Extending a lower bound as orbitals are added: one C–N σ and one π bond and one lone pair of the cyanomethyl anion with its C2–C3 bond stretched to 1.55 Å

The cyanomethyl anion (C₂H₂N⁻, SMILES N#C[CH2-], with its heavy atoms numbered from the left), with its C2–C3 bond stretched from 1.35 to 1.55 Å. Bond lengths in Å: N–C2 1.18. We keep 6 electrons in 5 localized RHF/cc-pVDZ orbitals, and freeze the other 16. Filled in the mean field: 1 = σ(N–C2), 2 = π(N–C2), 3 = p(C3). Empty: 4 = π*(N–C2), 5 = σ*(N–C2).

Let a_p and b_p remove an up and a down electron from orbital p, and E_pq = a_p†a_q + b_p†b_q. Then H = Σ h_pq E_pq + ½ Σ (pq|rs) (E_pq E_rs − δ_qr E_ps) is defined by these rounded integrals, with h_pq = h_qp and (pq|rs) = (qp|rs) = (rs|pq). Any others are set to zero. That can drop small repulsion integrals, apart from their mean field, which we add to h. With that and the rounding, this H is only a model of the active space. Energies are in millihartree.
h11 = −3385, h22 = −2349, h33 = −1534, h44 = −1906, h55 = −1652, h12 = −9, h13 = −11, h14 = 8, h15 = −98, h23 = −57, h24 = −23, h25 = 4, h34 = 198, h35 = −4, h45 = −8
(11|11) = 850, (11|22) = 601, (11|33) = 251, (11|44) = 544, (11|55) = 764, (22|22) = 543, (22|33) = 236, (22|44) = 487, (22|55) = 576, (33|33) = 490, (33|44) = 313, (33|55) = 259, (44|44) = 513, (44|55) = 551, (55|55) = 745
(12|12) = 85, (13|13) = 2, (14|14) = 28, (15|15) = 154, (23|23) = 10, (24|24) = 129, (25|25) = 35, (34|34) = 52, (35|35) = 2, (45|45) = 45
(11|12) = 2, (11|13) = 4, (11|15) = 52, (11|23) = −5, (11|24) = 28, (11|34) = −83, (11|35) = 2, (11|45) = −2, (22|13) = 2, (22|15) = 53, (22|23) = −11, (22|24) = 60, (22|34) = −73, (22|45) = −2, (33|12) = 4, (33|13) = −2, (33|14) = −3, (33|15) = −26, (33|23) = 10, (33|24) = −49, (33|25) = −2, (33|34) = 74, (33|45) = 4, (44|15) = −7, (44|23) = 9, (44|24) = −14, (44|34) = −56, (55|13) = 3, (55|15) = 49, (55|23) = −2, (55|24) = 28, (55|34) = −83, (55|35) = 2, (55|45) = −2
(12|13) = −2, (12|24) = 2, (12|25) = 8, (12|35) = −11, (12|45) = 55, (13|14) = −6, (13|25) = −7, (14|25) = 30, (14|45) = −8, (15|23) = −26, (15|24) = 107, (15|34) = −2, (15|35) = 2, (23|24) = −33, (23|34) = −3, (24|34) = −4, (35|45) = −10

We have numbered the empty orbitals roughly in order of falling occupation, from a preliminary diagonalization of the whole active space. We begin with orbitals 1 to 4, dropping every term of H that has another, and then bring back orbital 5. H, E₀, the operators and the sums over orbitals always refer to the orbitals kept so far.

E₀ is the lowest energy of this finite-basis H for 6 electrons with total spin 0. ⟨H⟩ is linear in the moments γ_pq = ⟨E_pq⟩ and Γ(pq|rs) = ⟨E_pq E_rs⟩ − δ_qr γ_ps, the spin-free one- and two-electron reduced density matrices (RDMs). As H is real, we can take the state to be real, with γ_pq = γ_qp and Γ(pq|rs) = Γ(rs|pq) = Γ(qp|sr). Minimizing ⟨H⟩ over all values of the moments that meet a chosen set of necessary conditions is a semidefinite program, and gives a lower bound (the variational 2-RDM method, or bootstrap).

Our operators are the excitations E_pq, the triplet excitations M_pq = √6 b_p†a_q, the singlet pairs S_pq = b_q a_p + b_p a_q, the triplet pairs T_pq = √6 a_q a_p, the hole pairs S† and T†, and c_p = √2 a_p and c†. The square roots only clear fractions. Averaging a state over all directions of its spin leaves γ and Γ unchanged, so we always do so, for trial states too. Then γ and Γ determine the averages of our operators' products. Normal ordering gives
⟨E_pq†E_rs⟩ = δ_pr γ_qs + Γ(qp|rs)
⟨M_pq†M_rs⟩ = 3δ_pr γ_qs − Γ(qp|rs) − 2Γ(qs|rp)
⟨S_pq†S_rs⟩ = Γ(pr|qs) + Γ(ps|qr)
For holes, add 2δ_pq w_rs + 2δ_rs w_pq − δ_ps w_rq − δ_rq w_ps to each Γ(pq|rs), where w = δ − γ.

The N-representability conditions that we impose are:
- Sum rules, two for the number of electrons and one for the total spin: Σ γ_pp = 6, Σ_r Γ(pq|rr) = 5γ_pq and Σ_r Γ(pr|rq) = −γ_pq.
- Box bounds: 0 ≤ γ_pp ≤ 2, 0 ≤ Γ(pp|qq) ≤ 4, and any other γ is within ±1 and Γ within ±2.
- ⟨A†A⟩ ≥ 0 for each single operator A above.
- The square O†O has ⟨O†O⟩ ≥ 0 for every real combination O of the operators in a chosen basis, so that their moment matrix ⟨A†B⟩ is positive semidefinite. It has a block for each type of operator, and the constant 1 counts as type E. Complete blocks give the P (S, T), Q (S†, T†) and G (E, M) conditions. With only two holes, as at the start, Q alone would already be exact.

This H is small enough to diagonalize, so we do that first. To make a trial state, we take the main kets of the exact lowest state, and optimize and round their amplitudes. This trial state, which we don't normalize, gives an upper bound. In its kets, pq creates the singlet pair a_p†b_q† + a_q†b_p†, and pp creates a_p†b_p†.
ψ = 200|11 22 33⟩ − 27|11 33 44⟩ − 9|11 22 44⟩ − 3|11 23 44⟩ − 3|11 24 33⟩
Its energy is U ≈ −8514.580, and its correlation energy, counted from its first ket, is 20. The orbitals hold 2.00, 1.96, 2.00 and 0.04 electrons. By the gap we mean U minus the lower bound, and by a gain or loss a rise or fall of the lower bound. We also solve with complete blocks beforehand, and use that bound and E₀ to judge our progress and decide when to stop.

We start with these operators in the basis:
Complete blocks: S
The bound is then −9378.

At each step we look for single operators or small groups that would rule out the current minimizer, and shortlist them, mainly by cheap estimates that use ψ. We try each candidate by solving again, and keep the one that raises the bound most per operator. Those that we show or work through are picked afterwards: the winner, and a sample that favours large gains and violations. Choices are made before rounding, and ties or very near ties are broken arbitrarily. Gains, losses and computed bounds follow from the rounded gaps, so a very small gain or loss shows as zero. Moments, matrix entries, weights and other diagnostics are each rounded from unrounded values, so they can disagree in the last digits, or show as zero when small. Numbers are computed in floating point unless they are called proved. Proved bounds are rounded outwards, and the windows between them come from the printed numbers, as do percentages. By the minimizer we mean the optimal moments, taken near their analytic centre if they aren't unique.

In tables, O combines the new operators, and perhaps some already in the basis, so that its square has a negative average at the minimizer.

Steps 1 to 6, showing only what we keep:
step | gap | add | O | ⟨O†O⟩ | in ψ | gain
1 | 863 | T12†, T13†, T14† | T12† − T13† + T14† | −23 | 0 | 378
2 | 485 | S11†, S22† | S11† + S22† | −8.0 | 0.07 | 148
3 | 337 | M32, M33 | M32 − M33 | −8.5 | 0.01 | 71
4 | 266.1 | M34 | M34 − 0.8 M33 | −2.0 | 0.01 | 57.4
5 | 208.7 | M44 | M32 − M44 | −3.3 | 0.01 | 79.8
6 | 128.9 | S44† | S22† + 0.4 S44† | −0.80 | 0.28 | 36.3

The dual solution is a certificate: it writes ⟨H⟩ as the bound plus nonnegative terms, such as weighted squares. A term's slack is its value in ψ, so the slacks add up to the gap and show where the bound, or ψ, falls short. In a tight certificate, an operator's square can therefore have a large weight only if the operator nearly annihilates ψ. A certificate's split into squares isn't unique, so squares that we quote in different places can come from different splits.

Step 7. The gap is 92.6. We try 27 candidates, and show 10.
Slack in each block or other part of the certificate, leaving out any that rounds to zero: box bounds 28, M 2, S 63.
Terms with most slack, taking at most one from each block: the square of S44 + 0.62 S33 + 0.45 S24 − 0.44 S23 + … with weight 14 has 26; 4.6(2 − Γ(12|44)) has 9.
(a) The minimizer has Γ(12|33) = −2 (0.00 in ψ; coefficient 8 in ⟨H⟩, counting every term with this moment), γ11 = 2, γ12 = 0.07, γ22 = 1.90, Γ(11|33) = 3.77, Γ(13|31) = −1.88, Γ(13|32) = 1.58, Γ(22|33) = 3.63 and Γ(23|32) = −1.71. For O = M31 − M32,
⟨O†O⟩ = [3γ11 − 2Γ(11|33) − Γ(13|31)] + [3γ22 − 2Γ(22|33) − Γ(23|32)] − 2[3γ12 − 2Γ(12|33) − Γ(13|32)] = 0.34 + 0.15 − 5.26 = −4.77, against 0.03 in ψ.
Adding M31 gains 18.1.
(b) The minimizer has γ24 = 0.25 (−0.03 in ψ; coefficient −46 in ⟨H⟩). For A = S24† and B = S22†,
⟨A†A⟩ = 2 − γ22 − γ44 + Γ(22|44) + Γ(24|42) = 0
⟨A†B⟩ = −2γ24 + 2Γ(22|24) = −0.66, ⟨B†B⟩ = 4 − 4γ22 + 2Γ(22|22) = 0.07
So O = A + 0.9B has ⟨O†O⟩ = −1.1, against 0.04 in ψ.
Adding S24† gains 18.4.
(c) The minimizer has Γ(23|24) = 0.29 (0.00 in ψ; coefficient −66 in ⟨H⟩), γ44 = 0.22, Γ(22|44) = 0.23 and Γ(24|42) = −0.12. For O = M32 + 0.9 M24,
⟨O†O⟩ = [3γ22 − 2Γ(22|33) − Γ(23|32)] + 0.81[3γ44 − 2Γ(22|44) − Γ(24|42)] − 5.4Γ(23|24) = 0.15 + 0.26 − 1.57 = −1.16, against 0.10 in ψ.
Adding M24 gains 17.9.
Gains from other candidates: M13 → 12.8; M13 and M21 → 26.9; S12† → 2.6; S14† → 2.8; S34† → 16.5; T23† → 17.6; T24† → 17.8.
We keep S24†, which puts a singlet pair into π(N–C2) and π*(N–C2). Since S24† puts an electron into the nearly full π(N–C2), it nearly annihilates ψ, and its square averages to only 0.0009 there. The new certificate has S24† in the square of S24† + 0.09 S22† − 0.03 S11† + …, with weight 178, and its cross terms with S24† supply 64 of the coefficient 120 of Γ(22|24) in ⟨H⟩.

Step 8. The gap is 74.2. We try 28 candidates.
As a check, we then solve for each operator not yet in block M, with these gains: M11 → 3.2; M12 → 11.5; M13 → 14.2; M14 → 13.8; M21 → 10.3; M22 → 3.2; M23 → 3.5; M24 → 11.7; M31 → 20.6; M41 → 3.1; M42 → 0.9; M43 → 4.6.
And for each not yet in block S†: S12† → 3.5; S13† → 8.1; S14† → 2.0; S23† → 9.2; S33† → 8.5; S34† → 12.2.
And for each not yet in block T†: T23† → 17.3; T24† → 16.8; T34† → 8.4.
The best of these is also the best of our candidates. We keep M31, which moves an electron from σ(N–C2) to p(C3) and flips its spin. Since M31 puts an electron into the nearly full p(C3), it nearly annihilates ψ, and its square averages to only 0.013 there. The new certificate has M31 in the square of M31 − 0.54 M44 − 0.35 M32 + 0.17 M34 + …, with weight 6.0, and its cross terms with M31 supply −4.0 of the coefficient −6 of Γ(14|33) in ⟨H⟩.

Steps 9 to 13, showing only what we keep:
step | gap | add | O | ⟨O†O⟩ | in ψ | gain
9 | 53.6 | S34† | S22† − 0.9 S34† | −1.1 | 0.07 | 20.1
10 | 33.5 | M12 | M12 + M33 | −6.6 | <0.01 | 14.4
11 | 19.07 | M11 | M11 − M32 | −5.3 | 0.01 | 8.56
12 | 10.51 | S33† | S22† + S33† | −3.2 | 0.13 | 6.98
13 | 3.53 | M14 | M14 + M33 | −0.71 | 0.001 | 2.11

With 17 operators added, the gap is 1.415. We stop here to keep the program small. We try removing each operator in turn, and drop S12 and S13, which add little. The gap is then 1.415.

The sum-of-squares certificate for the conditions that we chose, rounded to rational numbers and verified in exact arithmetic, proves E₀ ≥ −8515.995.

With the trial state, we have proved −8515.995 ≤ E₀ ≤ −8514.579, a window of 1.416, or 7.1% of ψ's correlation energy. Our earlier diagonalization gave E₀ ≈ −8514.703, so the lower bound is off by 1.292 and the upper by 0.124.

Now bring back orbital 5, σ*(N–C2). That can lower E₀, so the last lower bound need not hold.

As before, we first diagonalize H, solve with complete blocks, and make a trial state:
ψ = 500|11 22 33⟩ − 62|11 33 44⟩ − 22|11 22 44⟩ − 21|22 33 55⟩ − 12|15 24 33⟩ − 9|11 24 33⟩ + 9|12 33 45⟩ − 7|11 23 44⟩ − 7|11 33 55⟩ − 5|22 33 44⟩ + 4|33 44 55⟩ − 3|15 33 44⟩
Its energy is U ≈ −8534.658, and its correlation energy, counted from its first ket, is 40. The orbitals hold 1.99, 1.96, 2.00, 0.04 and 0.01 electrons.

With the basis that we have, the bound is −12051.

No operator in the basis acts on the new orbital yet. So for as long as box bounds account for over 30% of the gap, we try whole classes of operators that do, and keep the class that gains most per operator if it closes at least a fifth of the gap. The gap is 3516.
Slack by part: box bounds 3449, single operators 11, M 4, S 43, S† 8, T† 1.
Terms with most slack: 214(2 + Γ(15|42)) has 433; 214(2 + Γ(15|24)) has 400; 154(2 + Γ(15|15)) has 295.
The off-diagonal moments that lower the minimizer's energy most, relative to ψ, are Γ(15|42) = −2 (0.02 in ψ; coefficient 214 in ⟨H⟩), Γ(15|24) = −2 (−0.13 in ψ; coefficient 214 in ⟨H⟩), Γ(34|55) = 2 (0.00 in ψ; coefficient −166 in ⟨H⟩) and Γ(15|15) = −2 (−0.08 in ψ; coefficient 154 in ⟨H⟩).
add | gain
E15, E25, E35, E45 | 251
E15, E25, E35, E45, E51, E52, E53, E54, E55 | 868
E51, E52, E53, E54 | 119
M15, M25, M35, M45 | 1177
M15, M25, M35, M45, M51, M52, M53, M54, M55 | 3150
M51, M52, M53, M54 | 1482
S15, S25, S35, S45, S55 | 1656
S15†, S25†, S35†, S45†, S55† | 1048
T15, T25, T35, T45 | 227
T15†, T25†, T35†, T45† | 208
We keep M51, M52, M53 and M54.

The gap is 2034.
Terms with most slack: 154(2 + Γ(15|15)) has 295; 110(2 + Γ(12|54)) has 220; 77(2 − Γ(15|33)) has 152.
Off the diagonal, the energy is lowered most by Γ(15|24) = −2 (−0.13 in ψ; coefficient 214 in ⟨H⟩), Γ(34|55) = 2 (0.00 in ψ; coefficient −166 in ⟨H⟩), Γ(15|15) = −2 (−0.08 in ψ; coefficient 154 in ⟨H⟩) and Γ(12|54) = −2 (0.00 in ψ; coefficient 110 in ⟨H⟩).
add | gain
E15, E25, E35, E45 | 272
E15, E25, E35, E45, E51, E52, E53, E54, E55 | 871
E51, E52, E53, E54 | 75
M15, M25, M35, M45 | 1549
M15, M25, M35, M45, M55 | 1668
S15, S25, S35, S45, S55 | 999
S15†, S25†, S35†, S45†, S55† | 828
T15, T25, T35, T45 | 355
T15†, T25†, T35†, T45† | 554
We keep M15, M25, M35 and M45.

The gap is 485.
Slack by part: box bounds 239, single operators 13, M 136, S 77, S† 18, T† 2.
Off the diagonal, the energy is lowered most by Γ(15|24) = −1.96 (−0.13 in ψ; coefficient 214 in ⟨H⟩), Γ(12|45) = −2 (−0.02 in ψ; coefficient 110 in ⟨H⟩), γ34 = −0.40 (0.00 in ψ; coefficient 396 in ⟨H⟩) and Γ(23|42) = 2 (0.00 in ψ; coefficient −66 in ⟨H⟩).
add | gain
E15, E25, E35, E45 | 240
E15, E25, E35, E45, E51, E52, E53, E54, E55 | 252
E51, E52, E53, E54 | 66
M55 | 119
S15, S25, S35, S45, S55 | 254
S15†, S25†, S35†, S45†, S55† | 119
T15, T25, T35, T45 | 236
T15†, T25†, T35†, T45† | 268
We keep M55, which flips the spin in σ*(N–C2).

The gap is 366.
Terms with most slack: 56(2 − Γ(25|54)) has 111; 47(2 − Γ(14|25)) has 93; the square of M14 − 0.34 M52 + 0.15 M12 + 0.11 M25 + … with weight 154 has 80.
add | gain
E15, E25, E35, E45 | 133
E15, E25, E35, E45, E51, E52, E53, E54, E55 | 136
E51, E52, E53, E54 | 46
S15, S25, S35, S45, S55 | 150
S15†, S25†, S35†, S45†, S55† | 111
T15, T25, T35, T45 | 129
T15†, T25†, T35†, T45† | 205
We keep T15†, T25†, T35† and T45†.

If a square averages to −v at the minimizer, forcing it up to zero should raise the bound by about kv²/2, where k is its stiffness. A new operator often gains more than that, since it allows other squares too. One extra solve gives the stiffness of every square: 1/k = gᵀ(∇²Φ)⁻¹g, where g is the gradient of that average with respect to the independent moments, and Φ = −μ Σ log det is the interior-point solver's barrier, summed over the blocks and scalar inequalities, at the central path's point with μ = gap/200. These estimates can be a poor guide, so we leave them out at steps where box bounds account for much of the gap.

Step 1. The gap is 161.4. We try 31 candidates, and show 10.
Terms with most slack: the square of M14 − 0.3 M52 − 0.2 M54 + 0.14 M25 + … with weight 151 has 56; the square of T25† − 0.92 T12† + 0.32 T45† + 0.18 T13† + … with weight 53 has 36.
(a) The minimizer has Γ(25|54) = 1.27 (0.00 in ψ; coefficient 0 in ⟨H⟩), γ44 = 0.40, γ55 = 0.04, Γ(22|44) = 0.53, Γ(24|42) = −0.25, Γ(24|55) = −0.65 and Γ(55|55) = 0.04. For O = M55 + 0.9 M24,
⟨O†O⟩ = [3γ55 − 3Γ(55|55)] + 0.81[3γ44 − 2Γ(22|44) − Γ(24|42)] − 1.8[Γ(24|55) + 2Γ(25|54)] = 0.00 + 0.32 − 3.40 = −3.08, against 0.09 in ψ.
Adding M24 would give the enlarged matrix the lowest eigenvalue −2.6, whose eigenvector's square has stiffness 7.7, which suggests a gain of 26. It gains 63.5.
(b) The minimizer has Γ(15|32) = 0.25 (0.00 in ψ; coefficient −52 in ⟨H⟩), Γ(12|35) = 0.32 (0.00 in ψ; coefficient −22 in ⟨H⟩), γ11 = 1.88, Γ(11|22) = 3.50, Γ(12|21) = −1.76, Γ(33|55) = 0.06 and Γ(35|53) = −0.02. For O = M35 + 0.8 M21,
⟨O†O⟩ = [3γ55 − 2Γ(33|55) − Γ(35|53)] + 0.64[3γ11 − 2Γ(11|22) − Γ(12|21)] − 1.6[Γ(12|35) + 2Γ(15|32)] = 0.02 + 0.26 − 1.31 = −1.03, against 0.06 in ψ.
Adding M21 would give eigenvalue −0.82 and stiffness 39, so we expect 13. It gains 39.4.
(c) For O = E55 + 0.9 E24,
⟨O†O⟩ = [γ55 + Γ(55|55)] + 0.81[γ44 + Γ(24|42)] + 1.8Γ(24|55) = 0.08 + 0.12 − 1.17 = −0.97, against 0.05 in ψ.
Adding E24 and E55 would give eigenvalue −0.53 and stiffness 710, so we expect 100. They gain 45.6.
Gains from other candidates: E25 and E45 → 57.1; M42 → 48.7; S45 → 0.2; S12† → 1.0; S23† → 29.5; T25 and T45 → 54.9; T23† and T34† → 61.7.
We keep M24, which moves an electron from π*(N–C2) to π(N–C2) and flips its spin. The new certificate has M24 in the square of M55 + 0.67 M11 + 0.57 M33 + 0.38 M24 + …, with weight 125, and its cross terms with M24 supply −54 of the coefficient −98 of Γ(24|33) in ⟨H⟩.

Step 2. The gap is 97.9. We try 31 candidates, and show 9.
Slack by part: single operators 3, M 76, S 1, S† 4, T† 14.
add | lowest eigenvector of the enlarged matrix | eigenvalue −v | eigenvector's square in ψ | k | kv²/2 | gain
E15, E42 | 0.9 E15 + 0.3 E42 | −0.17 | 0.13 | 1700 | 25 | 26.7
M21 | 0.7 M35 + 0.7 M21 − 0.08 M45 + 0.07 M12 + … | −0.64 | 0.049 | 58 | 12 | 15.4
M23 | 0.7 M15 + 0.7 M23 − 0.1 M35 + 0.1 M33 + … | −0.56 | 0.062 | 31 | 4.9 | 10.9
M41 | 0.9 M25 + 0.3 M14 − 0.2 M41 − 0.2 M52 + … | −0.24 | 0.26 | 380 | 11 | 25.8
M42 | 0.6 M24 − 0.4 M34 − 0.3 M32 − 0.2 M42 + … | −0.062 | 0.061 | 50 | 0.1 | 3.0
S15 | 0.8 S15 + 0.4 S24 + 0.4 S44 − 0.2 S34 + … | −0.066 | 0.043 | 880 | 1.9 | 9.6
S25 | 0.8 S25 + 0.6 S14 + 0.3 S44 − 0.07 S23 + … | −0.032 | 0.025 | 420 | 0.2 | 1.7
S55 | 0.8 S55 + 0.6 S44 + 0.2 S22 + 0.2 S11 + … | −0.20 | 0.12 | 300 | 6.0 | 12.8
S55† | 0.8 S22† + 0.5 S11† + 0.2 S55† + 0.2 S44† + … | −0.14 | 0.12 | 900 | 8.8 | 13.2
We keep M41, which moves an electron from σ(N–C2) to π*(N–C2) and flips its spin. The new certificate has M41 in the square of M25 − 0.21 M45 − 0.15 M41 + 0.1 M31 + …, with weight 208, and its cross terms with M41 supply 125 of the coefficient 214 of Γ(15|24) in ⟨H⟩.

Step 3. The gap is 72.1. We try 31 candidates, and show 6.
Terms with most slack: the square of M25 + 0.4 M14 − 0.27 M45 − 0.19 M12 + … with weight 138 has 18; the square of T12† + 0.6 T14† − 0.49 T25† − 0.24 T35† + … with weight 72 has 9.
add | eigenvector | −v | in ψ | k | kv²/2 | gain
E15, E24, E42, E51 | 0.7 E15 + 0.7 E24 + 0.3 E42 + 0.3 E51 | −0.30 | 0.11 | 710 | 32 | 42.8
E15, E42 | E15 + 0.3 E42 | −0.12 | 0.089 | 2400 | 17 | 19.1
M43 | 0.5 M14 − 0.5 M34 − 0.4 M35 + 0.08 M43 + … | −0.032 | 0.10 | 30 | <0.1 | 0.4
S15† | 0.7 S15† − 0.7 S33† + 0.1 S24† − 0.04 S44† + … | −0.19 | 0.005 | 16 | 0.3 | 4.7
S55† | 0.7 S11† + 0.5 S22† − 0.3 S34† + 0.1 S55† + … | −0.064 | 0.056 | 2000 | 4.1 | 5.7
T23† | 0.7 T23† − 0.7 T15† − 0.1 T14† + 0.05 T13† + … | −0.41 | 0.001 | 14 | 1.2 | 3.2
We keep E15, E24, E42 and E51.

Step 4. The gap is 29.30. We try 50 candidates, and show 8.
Slack by part: single operators 0.2, E 1.8, M 22.8, S 0.5, S† 1.9, T† 2.1.
Terms with most slack: the square of M12 − 0.4 M25 − 0.32 M14 + 0.17 M45 + … with weight 110 has 6; the square of E15 + 0.46 E24 + 0.12 E42 + 0.12 E51 with weight 323 has 1.8.
Off the diagonal, the energy is lowered most by Γ(15|15) = −0.20 (−0.08 in ψ; coefficient 154 in ⟨H⟩), Γ(14|25) = −0.25 (0.01 in ψ; coefficient 60 in ⟨H⟩), Γ(24|24) = −0.31 (−0.24 in ψ; coefficient 129 in ⟨H⟩) and Γ(15|32) = 0.15 (0.00 in ψ; coefficient −52 in ⟨H⟩).
add | eigenvector | −v | in ψ | k | kv²/2 | gain
E23 | 0.8 E15 − 0.6 E23 + 0.07 E51 + 0.04 E24 + … | −0.13 | 0.019 | 970 | 8.2 | 7.72
M21 | 0.7 M35 + 0.7 M21 + 0.1 M31 − 0.07 M25 + … | −0.40 | 0.042 | 6.7 | 0.54 | 9.86
M23 | 0.7 M15 + 0.6 M23 + 0.1 M35 + 0.1 M32 + … | −0.38 | 0.048 | 51 | 3.7 | 8.34
M42 | 0.7 M24 + 0.6 M15 − 0.3 M25 − 0.2 M42 + … | −0.18 | 0.12 | 48 | 0.78 | 4.85
S45 | 0.7 S44 − 0.6 S45 + 0.2 S24 + 0.1 S22 + … | −0.016 | 0.021 | 140 | 0.02 | 0.02
S15†, S23† | 0.7 S15† − 0.6 S23† − 0.4 S33† − 0.07 S22† + … | −0.20 | 0.004 | 98 | 2.0 | 4.68
S55† | 0.8 S11† + 0.5 S22† + 0.3 S33† + 0.1 S55† + … | −0.037 | 0.023 | 4200 | 2.9 | 3.44
T23† | 0.7 T23† − 0.7 T15† + 0.04 T45† + 0.03 T13† + … | −0.53 | 0.013 | 28 | 3.9 | 3.93
We keep M21, which moves an electron from σ(N–C2) to π(N–C2) and flips its spin. The new certificate has M21 in the square of M25 − 0.48 M35 − 0.35 M31 − 0.31 M21 + …, with weight 83, and its cross terms with M21 supply −49 of the coefficient −52 of Γ(15|32) in ⟨H⟩.

Step 5. The gap is 19.44. We try 50 candidates, and show 7.
Terms with most slack: the square of M55 + 0.82 M15 + 0.61 M44 + 0.53 M33 + … with weight 96 has 4.6; the square of E15 + 0.44 E24 + 0.11 E51 + 0.1 E42 with weight 374 has 1.5; the square of T14† + 0.34 T25† + 0.13 T12† − 0.11 T13† + … with weight 195 has 1.1.
add | eigenvector | −v | in ψ | k | kv²/2 | gain
E12, E35 | 0.7 E35 − 0.7 E12 + 0.08 E24 + … | −0.24 | 0.005 | 69 | 2.0 | 2.01
M13 | 0.7 M25 + 0.7 M13 + 0.2 M35 − 0.04 M41 + … | −0.36 | 0.016 | 24 | 1.6 | 2.21
M42 | 0.7 M15 + 0.7 M24 − 0.2 M42 − 0.1 M51 + … | −0.20 | 0.11 | 220 | 4.4 | 7.11
S15† | 0.7 S33† − 0.7 S15† − 0.07 S24† + 0.04 S44† + … | −0.079 | 0.0048 | 22 | 0.07 | 0.71
S55† | 0.7 S11† + 0.6 S22† − 0.3 S34† + 0.09 S55† + … | −0.028 | 0.018 | 6000 | 2.4 | 2.76
T23† | 0.7 T15† − 0.7 T23† + … | −0.37 | 0.001 | 29 | 2.0 | 2.06
T24† | 0.7 T24† + 0.5 T15† − 0.3 T35† + 0.2 T13† + … | −0.037 | 0.0027 | 13 | 0.01 | 0.99
We keep M42, which moves an electron from π(N–C2) to π*(N–C2) and flips its spin. To see why M24 and M42 go together, note that M24|11 33 44⟩ = −M42|11 22 33⟩. These kets have amplitudes −62 and 500 in ψ, so they cancel in M24 − 0.12 M42. Its square averages to 0.0036 in ψ, against 0.094 for M24 alone. The new certificate has M42 in the square of M15 + 0.72 M24 + 0.3 M55 − 0.14 M42 + …, with weight 52, and its cross terms with M42 supply 30 of the coefficient 60 of Γ(14|25) in ⟨H⟩.

Step 6. The gap is 12.33. We try 44 candidates, and show 8.
Slack by part: single operators 0.3, E 1.0, M 8.3, S 0.4, S† 0.9, T† 1.4.
Terms with most slack: the square of M31 − 0.81 M25 + 0.36 M21 − 0.29 M14 + … with weight 43 has 3.0; the square of E15 + 0.46 E24 + 0.13 E42 + 0.1 E51 with weight 428 has 1.0; the square of T14† + 0.42 T25† + 0.13 T12† − 0.12 T15† + … with weight 172 has 0.7.
Off the diagonal, the energy is lowered most by Γ(15|15) = −0.14 (−0.08 in ψ; coefficient 154 in ⟨H⟩), Γ(12|53) = 0.29 (0.00 in ψ; coefficient −22 in ⟨H⟩), Γ(22|24) = −0.08 (−0.04 in ψ; coefficient 120 in ⟨H⟩) and Γ(15|22) = −0.05 (0.00 in ψ; coefficient 106 in ⟨H⟩).
add | eigenvector | −v | in ψ | k | kv²/2 | gain
E12, E35 | 0.7 E35 − 0.7 E12 + 0.06 E24 + … | −0.29 | 0.005 | 81 | 3.4 | 2.73
E13, E25 | 0.7 E25 + 0.7 E13 − 0.04 E24 + … | −0.14 | 0.005 | 310 | 3.0 | 2.52
M13 | 0.7 M25 + 0.7 M13 + 0.09 M34 + 0.08 M35 + … | −0.42 | 0.015 | 22 | 1.9 | 2.81
S15 | 0.8 S15 + 0.5 S44 + 0.3 S24 − 0.1 S23 + … | −0.012 | 0.021 | 2600 | 0.19 | 0.34
S55 | 0.7 S55 + 0.7 S44 + 0.1 S22 + 0.1 S24 + … | −0.060 | 0.012 | 1200 | 2.2 | 1.21
S13† | 0.7 S13† − 0.5 S33† − 0.4 S22† − 0.2 S11† + … | −0.011 | 0.0079 | 110 | 0.01 | 0.03
S15†, S23† | 0.7 S15† − 0.7 S23† − 0.1 S33† + 0.06 S34† + … | −0.15 | 0.005 | 270 | 3.0 | 3.33
T23† | 0.7 T23† − 0.7 T15† + … | −0.44 | 0.001 | 36 | 3.5 | 2.83
We keep T23†, which puts a triplet pair into π(N–C2) and p(C3).

Step 7. The gap is 9.50. We try 41 candidates, and show 9.
(a) The minimizer has Γ(23|53) = −0.04 (0.00 in ψ; coefficient 0 in ⟨H⟩). For A = M35 and B = M23,
⟨A†A⟩ = 3γ55 − 2Γ(33|55) − Γ(35|53) = 0.00
⟨A†B⟩ = −3Γ(23|53) = 0.13, ⟨B†B⟩ = 3γ33 − 2Γ(22|33) − Γ(23|32) = 0.15
So O = A − 0.6B has ⟨O†O⟩ = −0.10, against 0.039 in ψ.
Adding M23 would give eigenvalue −0.092 and stiffness 1.0, so we expect less than 0.01. It gains 0.28.
(b) The minimizer has Γ(45|45) = −0.015 (0.004 in ψ; coefficient 45 in ⟨H⟩), Γ(25|25) = −0.069 (−0.03 in ψ; coefficient 35 in ⟨H⟩), Γ(24|24) = −0.278 (−0.24 in ψ; coefficient 129 in ⟨H⟩), Γ(11|11) = 1.98, Γ(12|12) = 0.01, Γ(14|14) = −0.07, Γ(15|15) = −0.13, Γ(22|22) = 1.94, Γ(44|44) = 0.051 and Γ(55|55) = 0.012. For O = S55 + 0.9 S44 + 0.2 S22 + 0.1 S11,
⟨O†O⟩ = 2Γ(55|55) + 1.62Γ(44|44) + 0.08Γ(22|22) + 0.02Γ(11|11) + 3.6Γ(45|45) + 0.8Γ(25|25) + 0.4Γ(15|15) + 0.72Γ(24|24) + 0.36Γ(14|14) + 0.08Γ(12|12) = 0.301 (diagonal) − 0.386 (cross terms) = −0.085, against 0.039 in ψ.
Adding S55 would give eigenvalue −0.058 and stiffness 1500, so we expect 2.5. It gains 1.19.
(c) The minimizer has Γ(12|45) = −0.035 (−0.019 in ψ; coefficient 110 in ⟨H⟩), Γ(45|54) = −0.004 (0.002 in ψ; coefficient 45 in ⟨H⟩), γ11 = 1.985, γ55 = 0.015 and Γ(12|21) = −1.936. For O = E45 + 0.6 E21,
⟨O†O⟩ = [γ55 + Γ(45|54)] + 0.36[γ11 + Γ(12|21)] + 1.2Γ(12|45) = 0.0110 + 0.0176 − 0.0420 = −0.0134, against 0.0014 in ψ.
Adding E21 and E45 would give eigenvalue −0.010 and stiffness 20000, so we expect 1.0. They gain 1.43, and separately they gain 0.00 and 0.00.
Gains from other candidates: S25 → 0.01; S13† → 0.00; S25† → 0.00; T15 and T24 → 0.30; T24† → 0.55; T34† → 0.41.
We keep S55, which takes a singlet pair from σ*(N–C2). The new certificate has S55 in the square of S44 + 0.24 S55 + 0.14 S22 + 0.06 S34 + …, with weight 64, and its cross terms with S55 supply 8.9 of the coefficient 35 of Γ(25|25) in ⟨H⟩.

Step 8. The gap is 8.31. We try 45 candidates, and show 12.
Slack by part: single operators 0.4, E 0.9, M 4.7, S 0.4, S† 0.4, T† 1.5.
(a) The minimizer has Γ(12|45) = −0.033 (−0.019 in ψ; coefficient 110 in ⟨H⟩), γ11 = 1.986, γ55 = 0.014, Γ(12|21) = −1.939 and Γ(45|54) = −0.003. For O = E45 + 0.6 E21,
⟨O†O⟩ = [γ55 + Γ(45|54)] + 0.36[γ11 + Γ(12|21)] + 1.2Γ(12|45) = 0.0110 + 0.0169 − 0.0396 = −0.0117, against 0.0014 in ψ.
Adding E21 and E45 would give eigenvalue −0.0085 and stiffness 23000, so we expect 0.83. They gain 1.40, and separately they gain 0.00 and 0.00.
(b) The minimizer has Γ(23|53) = −0.08 (0.00 in ψ; coefficient 0 in ⟨H⟩). For A = M35 and B = M23,
⟨A†A⟩ = 3γ55 − 2Γ(33|55) − Γ(35|53) = 0.00
⟨A†B⟩ = −3Γ(23|53) = 0.24, ⟨B†B⟩ = 3γ33 − 2Γ(22|33) − Γ(23|32) = 0.15
So O = A − 0.7B has ⟨O†O⟩ = −0.26, against 0.054 in ψ.
Adding M23 would give eigenvalue −0.18 and stiffness 0.79, so we expect 0.01. It gains 0.28.
Gains from other candidates: E11 and E32 → 0.90; E21, E25 and E45 → 1.71; E22 → 0.55; E44 → 0.63; S15 → 0.12; S15† → 0.17; S23† → 0.62; S25† → 0.00; S55† → 0.69; T34† → 0.53.
We keep E21 and E45.

Step 9. The gap is 6.91. We try 47 candidates, and show 7.
Off the diagonal, the energy is lowered most by Γ(15|24) = −0.157 (−0.129 in ψ; coefficient 214 in ⟨H⟩), Γ(22|24) = −0.07 (−0.04 in ψ; coefficient 120 in ⟨H⟩) and γ34 = −0.010 (0.000 in ψ; coefficient 396 in ⟨H⟩).
add | eigenvector | −v | in ψ | k | kv²/2 | gain
E34 | 0.6 E34 + 0.6 E45 + 0.4 E21 − 0.3 E24 + … | −0.0033 | 0.0043 | 7.0 | <0.01 | 0.00
E44 | 0.9 E15 + 0.3 E24 − 0.2 E44 + 0.1 E45 + … | −0.0027 | 0.0021 | 48000 | 0.17 | 0.57
E54 | 0.9 E45 + 0.5 E21 − 0.09 E54 + … | −0.00040 | 0.00073 | 530000 | 0.04 | 0.10
M23 | 0.7 M33 + 0.5 M32 + 0.4 M23 − 0.2 M14 + … | −0.018 | 0.0044 | 12 | <0.01 | 0.22
M43 | 0.8 M34 + 0.3 M32 − 0.3 M15 − 0.06 M43 + … | −0.013 | 0.0051 | 1200 | 0.10 | 0.50
S55† | 0.8 S11† + 0.6 S22† − 0.1 S33† + 0.06 S55† + … | −0.014 | 0.0025 | 12000 | 1.2 | 0.64
T24† | 0.7 T24† + 0.6 T13† + 0.3 T15† + 0.2 T23† + … | −0.016 | 0.0013 | 1.1 | <0.01 | 0.38
We keep S55†, which puts a singlet pair into σ*(N–C2). Note that S11†|22 33 55⟩ = S55†|11 22 33⟩. These kets have amplitudes −21 and 500 in ψ, so they cancel in S11† + 0.042 S55†. Its square averages to 0.00044 in ψ, against 0.0075 for S11† alone. The new certificate has S55† in the square of S11† + 0.5 S22† − 0.26 S34† + 0.06 S55† + …, with weight 57, and its cross terms with S55† supply 7.4 of the coefficient 35 of Γ(25|25) in ⟨H⟩.

Step 10. The gap is 6.27. We try 47 candidates, and show 7.
Terms with most slack: the square of M55 + 0.83 M44 + 0.36 M11 + 0.32 M33 + … with weight 150 has 1.5; the square of E15 + 0.34 E24 + 0.12 E42 + 0.08 E51 + … with weight 531 has 0.8.
add | eigenvector | −v | in ψ | k | kv²/2 | gain
1 | 0.8 E24 + 0.6 E15 + 0.2 E42 + 0.06 + … | −0.0024 | 0.0033 | 28000 | 0.08 | 0.18
E22, E33 | 0.7 E24 + 0.6 E15 + 0.2 E22 − 0.2 E33 + … | −0.0072 | 0.0042 | 16000 | 0.41 | 1.14
E23 | 0.9 E15 + 0.4 E24 − 0.2 E23 + 0.1 E42 + … | −0.0018 | 0.0028 | 26000 | 0.04 | 0.18
E44 | 0.9 E15 + 0.3 E24 − 0.2 E44 + 0.1 E45 + … | −0.0030 | 0.0021 | 48000 | 0.22 | 0.65
M23 | 0.7 M35 − 0.5 M23 − 0.4 M33 − 0.3 M32 + … | −0.043 | 0.013 | 1.4 | <0.01 | 0.31
M43 | 0.8 M34 − 0.3 M15 + 0.3 M32 − 0.06 M43 + … | −0.014 | 0.0045 | 760 | 0.07 | 0.67
S25† | 0.8 S33† + 0.6 S25† + 0.05 S44† − 0.04 S34† + … | −0.031 | 0.011 | 1.5 | <0.01 | 0.01
We keep M43, which moves an electron from p(C3) to π*(N–C2) and flips its spin. Note that M34|11 22 44⟩ = −M43|11 22 33⟩. These kets have amplitudes −22 and 500 in ψ, so they cancel in M34 − 0.044 M43. Its square averages to 0.0012 in ψ, against 0.012 for M34 alone. The new certificate has M43 in the square of M34 − 0.42 M55 + 0.31 M32 − 0.05 M43 + …, with weight 68, and its cross terms with M43 supply 22 of the coefficient 52 of Γ(34|34) in ⟨H⟩.

With 27 operators added, the gap is 5.60. We stop here to keep the program small. We try removing each operator in turn, and drop S14, S23, S24, S33, S34 and T35†, which add little. The gap is then 5.80.

The sum-of-squares certificate for the conditions that we chose, rounded to rational numbers and verified in exact arithmetic, proves E₀ ≥ −8540.46. These are some of its main squares:
weight | operator | slack
542 | E15 + 0.34 E24 + 0.12 E42 + 0.08 E51 + … | 0.8
305 | E45 + 0.56 E21 + … | 0.4
172 | M55 + 0.78 M44 + 0.45 M11 + 0.26 M33 + … | 1.4
85 | M24 + 0.62 M15 + 0.17 M11 − 0.14 M42 + … | 0.2
77 | S11† + 0.34 S22† − 0.1 S34† + 0.07 S44† + … | 0.1
Note that E15|15 24 33⟩ = 2 E42|11 22 33⟩ and E15|12 33 45⟩ = −E42|11 22 33⟩. In ψ, |15 24 33⟩, |12 33 45⟩ and |11 22 33⟩ have amplitudes −12, 9 and 500, so they cancel in E15 + 0.066 E42. Its square averages to 0.0037 in ψ, against 0.012 for E15 alone.

With the trial state, we have proved −8540.46 ≤ E₀ ≤ −8534.65, a window of 5.81, or 15% of ψ's correlation energy. Our earlier diagonalization gave E₀ ≈ −8534.78, so the lower bound is off by 5.68 and the upper by 0.13.

Here is a summary, with the gaps that complete blocks would leave, alone and with the T1 and T2 conditions (⟨O†O + OO†⟩ ≥ 0 for every cubic O):
orbitals | operators kept | gap | with P, Q and G | with T1 and T2 too
4 | 25 | 1.415 | 0.123 | 0.123
5 | 46 | 5.80 | 0.919 | 0.126